A lower bound from overlapping impurity models for a 12-site piece of the triangular lattice in the Hubbard model

The sites, with one orbital each, lie on a triangular grid:

   1   2
 3   4       5   6
       7   8   9
    10      11  12

The 17 nearest-neighbour bonds are 1–2, 3–4, 5–6, 7–8–9, 11–12, 1–3, 1–4, 2–4, 4–7, 5–8, 5–9, 6–9, 7–10, 8–11, 9–11 and 9–12. The Hamiltonian is H = −t Σ hᵢⱼ + U Σ nᵢ↑nᵢ↓, where hᵢⱼ = Σσ (c†ᵢσ cⱼσ + h.c.) hops along a bond. Here t = −1 and U = 2, so energies are in units of |t|.

We bound E₀, the lowest energy of this finite lattice model with 12 electrons, by writing H as small impurity models plus free electrons.

Bounds are rounded outwards (lower ones down, upper ones up). Gaps and their percentages come from the printed numbers.

The one-electron levels are −2.233, −1.663, −1.532, −1.307, −1, −0.614, 0, 0.078, 1, 1.266, 2.700 and 3.304, so 12 free electrons close a shell below a gap of 0.614. The best determinant found, which breaks spin symmetry with |n↑ − n↓| up to 0.63, gives −10.437 and a Lanczos vector of spin 0 over 853,776 determinants gives E₀ ≤ −11.157. The difference, 0.720, serves as the correlation energy.

Let P be the spin-summed density matrix of free electrons at a temperature τ. For τ = 0.1, the best of seven tried for single sites, the chemical potential is −0.33 and the occupations, each rounded from its full value, are over 1.99 (×5), 1.89, 0.07, 0.03 and under 0.01 (×4). In P, site i is tied to just one other orbital, its bath fᵢ ∝ Σ Pᵢⱼcⱼ over j ≠ i. Since 2n↑n↓ = (n − 1)² + (n − 1), we take from H, for each site, the two-orbital piece (nᵢ − 1)² − vΣσ(c†ᵢσfᵢσ + h.c.) + a(nᵢ − 1) + b(Σσ f†ᵢσfᵢσ − 1), with fᵢ normalized. What remains has no interaction, and the lowest energies of all the parts add up to a lower bound, although the fᵢ overlap. A piece's lowest energy is taken over all electron numbers. Below, fᵢ is row i of 100P, rounded and without its smallest entries, for the first of the equivalent sites; v, a and b are tuned; and the slack is the piece's mean in the symmetry-averaged trial state less its bound.

sites | fᵢ ∝ | v | a | b | energy ≥ | slack
1 | −55c₄ − 50c₂ − 50c₃ + 16c₁₀ + 9c₇ + 8c₈ − 3c₆ − 3c₁₂ | 0.81 | 0.41 | 0.86 | −1.2281 | 0.060
2, 3 | 58c₃ − 50c₁ − 45c₄ + 11c₁₀ + 6c₈ + 3c₇ | 0.27 | 0.15 | −0.2 | −0.2526 | 0.080
4 | −55c₁ − 45c₂ − 45c₃ − 37c₇ − 14c₁₀ − 6c₈ + 3c₅ + 3c₉ + 3c₁₁ | 0.83 | 0.51 | 0.86 | −1.2549 | 0.072
5, 11 | −65c₆ − 45c₈ − 42c₉ + 35c₁₂ + 16c₁₁ + 15c₁₀ + 3c₄ | 0.59 | 0.39 | 0.54 | −0.7889 | 0.058
6, 12 | −65c₅ − 50c₉ + 35c₁₁ + 30c₈ − 25c₁₀ + 13c₇ − 6c₁₂ − 3c₁ | 0.3 | −0.11 | −0.17 | −0.2816 | 0.079
7 | −76c₁₀ − 47c₈ − 37c₄ + 13c₆ + 13c₁₂ + 9c₁ + 7c₉ + 3c₂ + 3c₃ | 0.58 | 0.69 | 0.46 | −0.7723 | 0.054
8 | −47c₇ − 45c₅ − 45c₁₁ + 30c₆ + 30c₁₂ + 27c₁₀ − 23c₉ + 8c₁ + 6c₂ + 6c₃ − 6c₄ | 0.47 | −0.12 | −0.43 | −0.5812 | 0.066
9 | −50c₆ − 50c₁₂ − 42c₅ − 42c₁₁ − 23c₈ + 7c₇ + 3c₄ | 0.95 | 0.12 | 0.77 | −1.5287 | 0.049
10 | −76c₇ + 27c₈ − 25c₆ − 25c₁₂ + 16c₁ + 15c₅ + 15c₁₁ − 14c₄ + 11c₂ + 11c₃ | 0.07 | 0.25 | 0.02 | −0.0264 | 0.182

The 12 pieces add up to at least −8.0378. H's one-body matrix less theirs has eigenvalues e = −1.6971, −0.9660, −0.7365, −0.6831, −0.4206, −0.4163, −0.4154, −0.4119, −0.4074, −0.4049, −0.2264 and 1.1856, and the remainder is Σ e(n − 1) over those orbitals. With 12 electrons Σ e(n − 1) is at least −4.240, so E₀ ≥ −4.24 − 8.0378 = −12.2778. The 12 pieces' slacks add up to 0.917, which is 82% of the 1.1208 between this and the upper bound. The pieces take so much hopping that the gap at the Fermi level shrinks from 0.614 to almost nothing in the remainder.

With P unrounded, τ sets how far the baths reach. A piece can also be a bond with its baths (orthogonalized to it and each other), any one-body terms and tuned shares of U. Each bound is found and verified in about 0.2 s for sites and 1.0 s for bonds, and gaps are shares of the correlation energy.

τ | neighbours' share of Σ Pᵢⱼ², i ≠ j | E₀ ≥ from 12 sites | gap | E₀ ≥ from 17 bonds | gap
0.1 | 79% | −12.257 | 153% | −11.576 | 58%
0.2 | 83% | −12.294 | 158% | −11.590 | 60%
0.3 | 87% | −12.412 | 174% | −11.606 | 62%
0.5 | 92% | −12.493 | 186% | −11.623 | 65%
0.7 | 95% | −12.476 | 183% | −11.627 | 65%
1 | 98% | −12.478 | 183% | −11.639 | 67%
2 | 99.8% | −12.578 | 197% | −11.689 | 74%

Without baths, the bounds and gaps are −15.820 (648%) for sites, −14.918 (522%) for bonds, −12.865 (237%) for triples and −11.810 (91%) for connected sets of four. At best, −11.576 ≤ E₀ ≤ −11.157. At other U, the best of those temperatures give:

U | best determinant | E₀ ≤ | τ | E₀ ≥ from sites | gap | τ | E₀ ≥ from bonds | gap
0.5 | −15.1111 | −15.1561 | 0.1 | −15.2409 | 188% | 0.1 | −15.1795 | 52%
1 | −13.536 | −13.718 | 0.1 | −14.025 | 169% | 0.1 | −13.808 | 49%
4 | −6.322 | −7.611 | 1 | −9.775 | 168% | 1 | −8.530 | 71%
8 | −3.420 | −4.398 | 2 | −6.785 | 244% | 2 | −5.266 | 89%